Charge transfer with three strictly correlated electrons on 8 sites of a square lattice

A finite lattice model has three electrons, at most one per site. The sites are A (0,0), B (1,0), C (2,0), D (3,0), E (1,1), F (2,1), G (3,1), H (1,2):

  A B C D
    E F G
    H

The gate-screened pair energy 120(1/r − 1/√(r² + 36)) is rounded to w = 100, 65, 41, 35, 24, 22, 20 at squared distances r² = 1, 2, 4, 5, 8, 9, 10. For 0 ≤ x ≤ 0.6 the mean occupations are ρ = A 0.3, B 0.5, C 0.1 + x, D 0.6 − x, E x, F 0.8 − x, G 0.3, H 0.4. A plan is a mixture of configurations (lists of occupied sites) with these means, and V(x) is the least mean repulsion of any plan.

The pair energies are
    B   C   D   E   F   G   H
A 100  41  22  65  35  20  35
B     100  41 100  65  35  41
C         100  65 100  65  35
D              35  65 100  24
E                 100  41 100
F                     100  65
G                          35

Lower bounds. For a potential u on the sites, let c be the least of repulsion minus summed u over the 56 configurations. Averaging over a plan gives V(x) ≥ c + Σ u_i ρ_i(x), a line of slope u_C + u_E − u_D − u_F. Each u below is optimal at the stated x, and a configuration that attains c is in brackets.
1. At x = 0, u = (0, 49, 73, 32, 68, 121, 61, 32) has c = 122 − 153 = −31 (ADF) and Σuρ = 178.9 − 12x, so V ≥ 147.9 − 12x.
2. At x = 0.6, u = (5, 75, 70, 0, 65, 65, 5, 0) has c = 171 − 140 = 31 (ACE) and Σuρ = 99.5 + 70x, so V ≥ 130.5 + 70x.
3. Lines 1 and 2 cross at x ≈ 0.21, where u = (5, 54, 54, 0, 60, 65, 5, 0) has c = 171 − 119 = 52 (ACE) and Σuρ = 87.4 + 49x, so V ≥ 139.4 + 49x.
4. Lines 1 and 3 cross at x ≈ 0.14, where u = (0, 49, 73, 19, 55, 84, 24, 19) has c = 176 − 157 = 19 (ACF) and Σuρ = 125.2 + 25x, so V ≥ 144.2 + 25x.
5. Lines 2 and 3 cross at x ≈ 0.42, where u = (5, 70, 70, 0, 60, 65, 5, 0) has c = 171 − 135 = 36 (ACE) and Σuρ = 97 + 65x, so V ≥ 133 + 65x.

Upper bounds. At both ends, and wherever the highest line changes, a plan attains it:
x = 0: 0.3 ADF + 0.2 BDF + 0.1 BFG + 0.1 BFH + 0.1 BGH + 0.1 CGH + 0.1 DFH costs 0.3·122 + 0.2·171 + 0.1·200 + 0.1·171 + 0.1·111 + 0.1·135 + 0.1·154 = 147.9.
Lines 1 and 4, x = 3.7/37 = 0.1: 0.3 ADF + 0.2 BDF + 0.2 BFH + 0.1 BGH + 0.1 CEG + 0.1 CGH costs 0.3·122 + 0.2·171 + 0.2·171 + 0.1·111 + 0.1·171 + 0.1·135 = 146.7.
Lines 4 and 3, x = 4.8/24 = 0.2: 0.2 ADF + 0.2 BDF + 0.2 BFH + 0.2 CEG + 0.1 ACH + 0.1 BGH costs 0.2·122 + 0.2·171 + 0.2·171 + 0.2·171 + 0.1·111 + 0.1·111 = 149.2.
Lines 3 and 5, x = 6.4/16 = 0.4: 0.2 ACE + 0.2 BDF + 0.2 BFH + 0.2 CEG + 0.1 ACH + 0.1 BGH costs 0.2·171 + 0.2·171 + 0.2·171 + 0.2·171 + 0.1·111 + 0.1·111 = 159.
Lines 5 and 2, x = 2.5/5 = 0.5: 0.3 ACE + 0.2 BFH + 0.2 CEG + 0.1 BCH + 0.1 BDF + 0.1 BGH costs 0.3·171 + 0.2·171 + 0.2·171 + 0.1·176 + 0.1·171 + 0.1·111 = 165.5.
x = 0.6: 0.3 ACE + 0.2 BCH + 0.2 BFH + 0.2 CEG + 0.1 BEG costs 0.3·171 + 0.2·176 + 0.2·171 + 0.2·171 + 0.1·176 = 172.5.
Mixing neighbouring plans attains it in between, so V is exact throughout. Its greatest sag below its end-to-end chord is 6.9, and relative to that the largest gap was 64% with 2 lines, 21% with 3 and 5.5% with 4.

At a kink two potentials are optimal, so their difference stops a combination of counts n from fluctuating:
x | slope | in every optimal plan
0.1 | −12 → 25 | 13n(ABC) − 24n(FG) = −11
0.2 | 25 → 49 | n(ABE) = 1
0.4 | 49 → 65 | n(BC) = 1
0.5 | 65 → 70 | n(BE) = 1
For any bias b between −12 and 25, V(x) − bx is least at x = 0.1.